Ground-state bootstrap of two coupled Kerr oscillators with two-photon driving

Bosonic modes a and b have, with no cut-off on the number of quanta,
  H = a†²a² + a†a − 2(a†² + a²) + b†²b² + b†b − 2(b†² + b²) − 0.25a†b†ab.
Bound its lowest eigenvalue E₀ on both sides.

Bounds, including derived ones, are rounded outwards (lower ones down, upper ones up). Widths and growth factors come from the printed numbers, and keep two significant digits.

Means are taken in a ground state, averaged over b → −b, a → −a, (a, b) → (b, a) and complex conjugation, so they are real. The equations of motion are
  [a, H] = 2a†a² − 0.25b†ab − 4a† + a
  [b, H] = −0.25a†ab + 2b†b² − 4b† + b
Stationarity, ⟨[O, H]⟩ = 0, gives
  O = a²: 4⟨a†a³⟩ − 0.5⟨b†a²b⟩ + 4⟨a²⟩ − 8⟨a†a⟩ − 4 = 0
  O = b²: −0.5⟨a†ab²⟩ + 4⟨b†b³⟩ + 4⟨b²⟩ − 8⟨b†b⟩ − 4 = 0
No operator lowers the ground energy, so ⟨O†[H, O]⟩ ≥ 0:
  O = a: −2⟨a†²a²⟩ + 0.25⟨a†b†ab⟩ + 4⟨a²⟩ − ⟨a†a⟩ ≥ 0
  O = a†: 2⟨a†²a²⟩ − 0.25⟨a†b†ab⟩ − 4⟨a²⟩ + 5⟨a†a⟩ − 0.25⟨b†b⟩ + 1 ≥ 0
  O = a†a: 8⟨a²⟩ ≥ 0
  O = a†b: 2.25⟨a†²b†a²b⟩ − 2.25⟨a†b†²ab²⟩ − 4⟨b†a²b⟩ + 4⟨a†ab²⟩ + 4.5⟨a†b†ab⟩ − 2.25⟨b†²b²⟩ + 4⟨b²⟩ ≥ 0

For a short certificate, H equals −6.2 + Σ v†Gv, where the positive pivots of G's Gaussian elimination show that it is a sum of squares:
  v = (b², a², b†b, a†a, a†², 1), G = [0.9164, 0, 0, 0, 0, −1.615; 0, 0.7695, −0.0542, 0.0831, 0, −1.4; 0, −0.0542, 0.0836, −0.125, 0.0542, 0.0567; 0, 0.0831, −0.125, 0.192, −0.0831, −0.091; 0, 0, 0.0542, −0.0831, 0.0385, −0.0328; −1.615, −1.4, 0.0567, −0.091, −0.0328, 5.526], pivots ≈ 0.92, 0.77, 0.080, 0.0051, 7.6×10⁻⁴, 0.072
    v†Gv = a†²a² − 0.25a†b†ab + b†²b² − 1.599(a†² + a²) + 0.164a†a − 1.615(b†² + b²) + 0.197b†b + 5.603
  v = (a, a†), G = [0.531, −0.401; −0.401, 0.305], pivots ≈ 0.53, 0.0022
    v†Gv = −0.401(a†² + a²) + 0.836a†a + 0.305
  v = (b, b†), G = [0.511, −0.385; −0.385, 0.292], pivots ≈ 0.51, 0.0019
    v†Gv = −0.385(b†² + b²) + 0.803b†b + 0.292
So E₀ ≥ −6.2.

By themselves, squares O†O with O above degree 2 add nothing, since their leading terms can't cancel. They count in the rows that impose both ⟨O†O⟩ ≥ 0 and ⟨O†[H, O]⟩ ≥ 0. The table has the least and greatest ⟨H⟩ that the constraints allow, for all O up to a degree, from exactly checked semidefinite duals. The width between them is relative to 0.208, the best upper bound's gain over the best coherent state, whose energy is about −5.143.

constraints | free moments | lower | upper | width | seconds
squares only | 9 | −5.935 | none | — | 0.04
both, degree 2 | 12 | −5.935 | −3.351 | 12 | 0.1
both, degree 3 | 25 | −5.3603 | −5.117 | 1.2 | 0.2
both, degree 4 | 43 | −5.35114 | −5.216 | 0.65 | 0.6
both, degree 5 | 69 | −5.350596331 | −5.35013 | 0.0022 | 4

A trial state with 30 oscillator states a mode gives E₀ ≤ −5.350596328. With constraints left out at degree 5, and a looser tolerance that alone can cost up to 3×10⁻⁹, each bound's distance from the opposite end of the best interval, [−5.350596331, −5.350596328], grows by the factor in brackets:

restriction | lower | upper
O above degree 2 only annihilates | −5.560 (×7.0×10⁷) | −5.172 (×380)
O above degree 2 has at most one creation operator | −5.35094 (×1.1×10⁵) | −5.211 (×300)
no O above degree 2 mixes modes | −5.370 (×6.5×10⁶) | −5.129 (×480)
⟨O†[H, O]⟩ ≥ 0 only to degree 4, stationarity kept | −5.350596334 (×2.0) | −5.237 (×240)
⟨O†O⟩ only to degree 4 | −5.35059645 (×41) | −5.332 (×40)

With ⟨H⟩ at most the trial state's energy, the constraints bound other means, beside uncertified values.

mean of | certified at degree 5 | an optimum with squares only
a†a | [1.43796, 1.43797] | 1.31
a†²a² | [2.69648, 2.69650] | 3.03
a†² + a² | [3.26370, 3.26371] | 3.47
a†b†ab | [2.25866, 2.25867] | 2.85

The best coherent state, rounded to a = 1.3 and b = 1.3, gives E₀ ≤ −5.141. The ratio ⟨a†²a²⟩/⟨a†a⟩² is in [1.3040, 1.3041], so the quanta are bunched. The variance of i(a† − a) is in [0.6122, 0.6123], below the vacuum's 1. The covariance of a†a and b†b is positive, in [0.19090, 0.19095].